Where Temple's bound loses for ¹Σ⁺, ³Σ⁺ and ³Π in LiH₂³⁺ (line with spacings R and 2R, R = 1.25 bohr)

Two electrons move in the continuum around fixed nuclei: H(1), Li and H(2) lie on a line in that order, with spacings R and 2R, where R = 1.25. In atomic units Ĥ = h₁ + h₂ + 1/r₁₂, with h = −∇²/2 − 1/r_H(1) − 3/r_Li − 1/r_H(2). Energies omit the nuclear repulsion, 3/1.25 + 3/2.5 + 1/3.75 ≈ 3.867. The point group is C∞v, of whose rotations about the z axis only multiples of 45° are used to sort the states. In each of the sectors ¹Σ⁺ (totally symmetric), ³Σ⁺ and ³Π (transforming like x), the levels are E₀ ≤ E₁ ≤ …, with each multiplet counted once. How is a trial function's residual spread over kinetic energy, and what does weighting it gain?

Bounds are rounded outwards (lower ones and ρ down, upper ones up), and gaps and percentages come from the printed numbers. Gaps, w and w·m are rounded up, and shares of ‖r‖² down.

Certified lower bounds on the levels of h include −5.709 (1σ), −2.576 (2σ), −2.153 (3σ), −2.077 (1π), −1.572 (4σ), −1.269 (2π) and −1.079 (3π). Their sums bound the levels of Ĥ, as the repulsion is positive. Bazley's projection, 1/r₁₂ ≥ (Q r₁₂ Q)⁻¹ with Q spanned by the pairs of 44 orbitals, restores part of it:

sector | some low configurations without repulsion | Bazley's E₀ ≥ | Bazley's E₁ ≥
¹Σ⁺ | (1σ)² −11.418, 1σ 2σ −8.285, 1σ 3σ −7.862 | −9.813 | −7.469
³Σ⁺ | 1σ 2σ −8.285, 1σ 3σ −7.862, 1σ 4σ −7.281 | −7.568 | −7.329
³Π | 1σ 1π −7.786, 1σ 2π −6.978, 1σ 3π −6.788 | −7.097 | −6.566

For a normalized ψ of K symmetrized correlated Gaussians, λ = ⟨Ĥ⟩ is an upper bound and r = (Ĥ − λ)ψ is the residual. If λ < ρ ≤ E₁, then (Ĥ − E₀)(Ĥ − ρ) ≥ 0, which gives Temple's E₀ ≥ λ − ‖r‖²/(ρ − λ). Even with half its kinetic energy, h is certified to stay above −11. So with T the electrons' kinetic energy and any s > 0, Ĥ + c ≥ (T + s)/2 for c = 22 + s/2. Dividing the product by Ĥ + c discounts the residual's short wavelengths, and gives the weighted bound E₀ ≥ λ − μ(ρ + c)/(ρ − λ) for a certified μ ≥ 2⟨r|(T + s)⁻¹|r⟩. Both norms are rounded up far enough to cover the rounding of λ.

Both norms come from m(t) = ⟨r|exp(−tT)|r⟩, in which kinetic energies above about 1/t are damped: ‖r‖² = m(0), and μ must be at least 2∫exp(−st)m(t)dt over t > 0. That integrand is convex, so trapezoids overestimate it, and any μ ≥ Σ w·m will do. The weight w is exp(−st) times the lengths of the intervals beside t, with 2/s for the unbounded one. Each sector's first table has m for several bases, and that sum for the largest, all rounded up. Its second compares some smaller bases' gaps with their error, estimated by the height δ of their λ above the best one.

¹Σ⁺ has ρ = −7.469, s = 5 and c = 24.5:

t | m, K = 16 | m, K = 64 | m, K = 256 | w | w·m
0 | 6.25 | 1.16 | 0.300 | 2.00×10⁻⁷ | 6.00×10⁻⁸
2×10⁻⁷ | not computed | not computed | 0.0335 | 1.00×10⁻⁶ | 3.35×10⁻⁸
1×10⁻⁶ | not computed | not computed | 0.00425 | 4.80×10⁻⁶ | 2.04×10⁻⁸
5×10⁻⁶ | not computed | 0.114 | 0.000726 | 1.90×10⁻⁵ | 1.38×10⁻⁸
2×10⁻⁵ | not computed | 0.0446 | 0.000245 | 9.50×10⁻⁵ | 2.33×10⁻⁸
0.0001 | 0.948 | 0.0133 | 9.04×10⁻⁵ | 0.000480 | 4.34×10⁻⁸
0.0005 | 0.340 | 0.00389 | 3.25×10⁻⁵ | 0.00190 | 6.18×10⁻⁸
0.002 | 0.137 | 0.00129 | 1.22×10⁻⁵ | 0.00941 | 1.15×10⁻⁷
0.01 | 0.0348 | 0.000315 | 3.01×10⁻⁶ | 0.0457 | 1.38×10⁻⁷
0.05 | 0.00693 | 5.69×10⁻⁵ | 3.71×10⁻⁷ | 0.148 | 5.50×10⁻⁸
0.2 | 0.00144 | 7.53×10⁻⁶ | 3.93×10⁻⁸ | 0.203 | 7.98×10⁻⁹

The sum is at most 5.73×10⁻⁷. With μ = 5.73×10⁻⁷ and λ = −9.70077778 the gap is 5.73×10⁻⁷·17.031/2.23177778 ≤ 0.00000438, against Temple's 0.300/2.23177778 ≤ 0.135. So E₀ ∈ [−9.70078216, −9.70077778].

K | λ | δ | ‖r‖² | μ | Temple gap/δ | weighted gap/δ
4 | −9.641 | 0.0598 | 23.0 | 0.118 | 177 | 15
8 | −9.687 | 0.0138 | 13.0 | 0.0286 | 425 | 16
16 | −9.6980 | 0.00278 | 6.25 | 0.00593 | 1009 | 16
32 | −9.70051 | 0.000268 | 2.74 | 0.000660 | 4582 | 19
64 | −9.700754 | 2.38×10⁻⁵ | 1.16 | 6.25×10⁻⁵ | 21839 | 20

³Σ⁺ has ρ = −7.329, s = 5 and c = 24.5:

t | m, K = 16 | m, K = 64 | m, K = 256 | w | w·m
0 | 7.81 | 1.63 | 0.380 | 1.00×10⁻⁶ | 3.80×10⁻⁷
1×10⁻⁶ | not computed | not computed | 0.0357 | 5.00×10⁻⁶ | 1.79×10⁻⁷
5×10⁻⁶ | not computed | not computed | 0.00833 | 1.90×10⁻⁵ | 1.59×10⁻⁷
2×10⁻⁵ | not computed | 0.249 | 0.00311 | 9.50×10⁻⁵ | 2.96×10⁻⁷
0.0001 | 3.06 | 0.0865 | 0.00116 | 0.000480 | 5.57×10⁻⁷
0.0005 | 1.27 | 0.0281 | 0.000409 | 0.00190 | 7.78×10⁻⁷
0.002 | 0.460 | 0.0104 | 0.000155 | 0.00941 | 1.46×10⁻⁶
0.01 | 0.112 | 0.00275 | 4.02×10⁻⁵ | 0.0457 | 1.84×10⁻⁶
0.05 | 0.0310 | 0.000571 | 7.85×10⁻⁶ | 0.148 | 1.17×10⁻⁶
0.2 | 0.00616 | 9.91×10⁻⁵ | 1.09×10⁻⁶ | 0.203 | 2.22×10⁻⁷

The sum is at most 7.05×10⁻⁶. With μ = 7.05×10⁻⁶ and λ = −7.558093 the gap is 7.05×10⁻⁶·17.171/0.229093 ≤ 0.000529, against Temple's 0.380/0.229093 ≤ 1.66. So E₀ ∈ [−7.558622, −7.558093].

K | λ | δ | ‖r‖² | μ | Temple gap/δ | weighted gap/δ
4 | −7.409 | 0.149 | 18.2 | 0.143 | 1527 | 206
8 | −7.507 | 0.0511 | 13.6 | 0.0714 | 1495 | 135
16 | −7.545 | 0.0131 | 7.81 | 0.0200 | 2760 | 121

³Π has ρ = −6.566, s = 5 and c = 24.5 (its Gaussians also reach ³Φ, which Bazley's bound puts above −6.329):

t | m, K = 16 | m, K = 64 | m, K = 256 | w | w·m
0 | 5.55 | 1.06 | 0.706 | 5.00×10⁻⁶ | 3.53×10⁻⁶
5×10⁻⁶ | not computed | not computed | 0.0480 | 2.00×10⁻⁵ | 9.60×10⁻⁷
2×10⁻⁵ | not computed | 0.0965 | 0.0137 | 9.50×10⁻⁵ | 1.31×10⁻⁶
0.0001 | 1.33 | 0.0359 | 0.00560 | 0.000480 | 2.69×10⁻⁶
0.0005 | 0.306 | 0.0112 | 0.00211 | 0.00190 | 4.01×10⁻⁶
0.002 | 0.120 | 0.00412 | 0.000897 | 0.00941 | 8.45×10⁻⁶
0.01 | 0.0412 | 0.00119 | 0.000306 | 0.0457 | 1.40×10⁻⁵
0.05 | 0.00835 | 0.000251 | 7.39×10⁻⁵ | 0.148 | 1.10×10⁻⁵
0.2 | 0.00146 | 4.16×10⁻⁵ | 1.18×10⁻⁵ | 0.203 | 2.40×10⁻⁶

The sum is at most 4.84×10⁻⁵. With μ = 4.84×10⁻⁵ and λ = −7.08838 the gap is 4.84×10⁻⁵·17.934/0.52238 ≤ 0.00167, against Temple's 0.706/0.52238 ≤ 1.36. So E₀ ∈ [−7.09005, −7.08838].

K | λ | δ | ‖r‖² | μ | Temple gap/δ | weighted gap/δ
2 | −6.898 | 0.190 | 22.5 | 0.312 | 357 | 89
4 | −7.033 | 0.0554 | 16.2 | 0.0916 | 626 | 63
8 | −7.071 | 0.0174 | 9.67 | 0.0220 | 1100 | 45

At most 2.72 m(t) of ‖r‖² can lie at kinetic energies T < 1/t, so the rest lies higher. That share is shown for the largest basis, using a lower bound on its ‖r‖². The table also gives the factors by which the error and the two norms fall as K grows, and the enclosure's width relative to the ionization energy (the ion's ground energy, from a separate trial function, less this level's upper bound: −5.708 + 9.700 = 3.992 for ¹Σ⁺, −5.708 + 7.558 = 1.850 for ³Σ⁺, −5.708 + 7.088 = 1.380 for ³Π).

sector | share of ‖r‖² | K | δ falls by | μ by | ‖r‖² by | width | seconds for the largest basis
¹Σ⁺ | 1 − 2.72·0.00425/0.298 ≥ 96% at T > 1000000 | 16 → 64 | 117 | 95 | 5.4 | 0.00011% | 27
³Σ⁺ | 1 − 2.72·0.0357/0.379 ≥ 74% at T > 1000000 | 4 → 16 | 11 | 7.2 | 2.3 | 0.029% | 28
³Π | 1 − 2.72·0.0480/0.705 ≥ 81% at T > 200000 | 2 → 8 | 11 | 14 | 2.3 | 0.12% | 22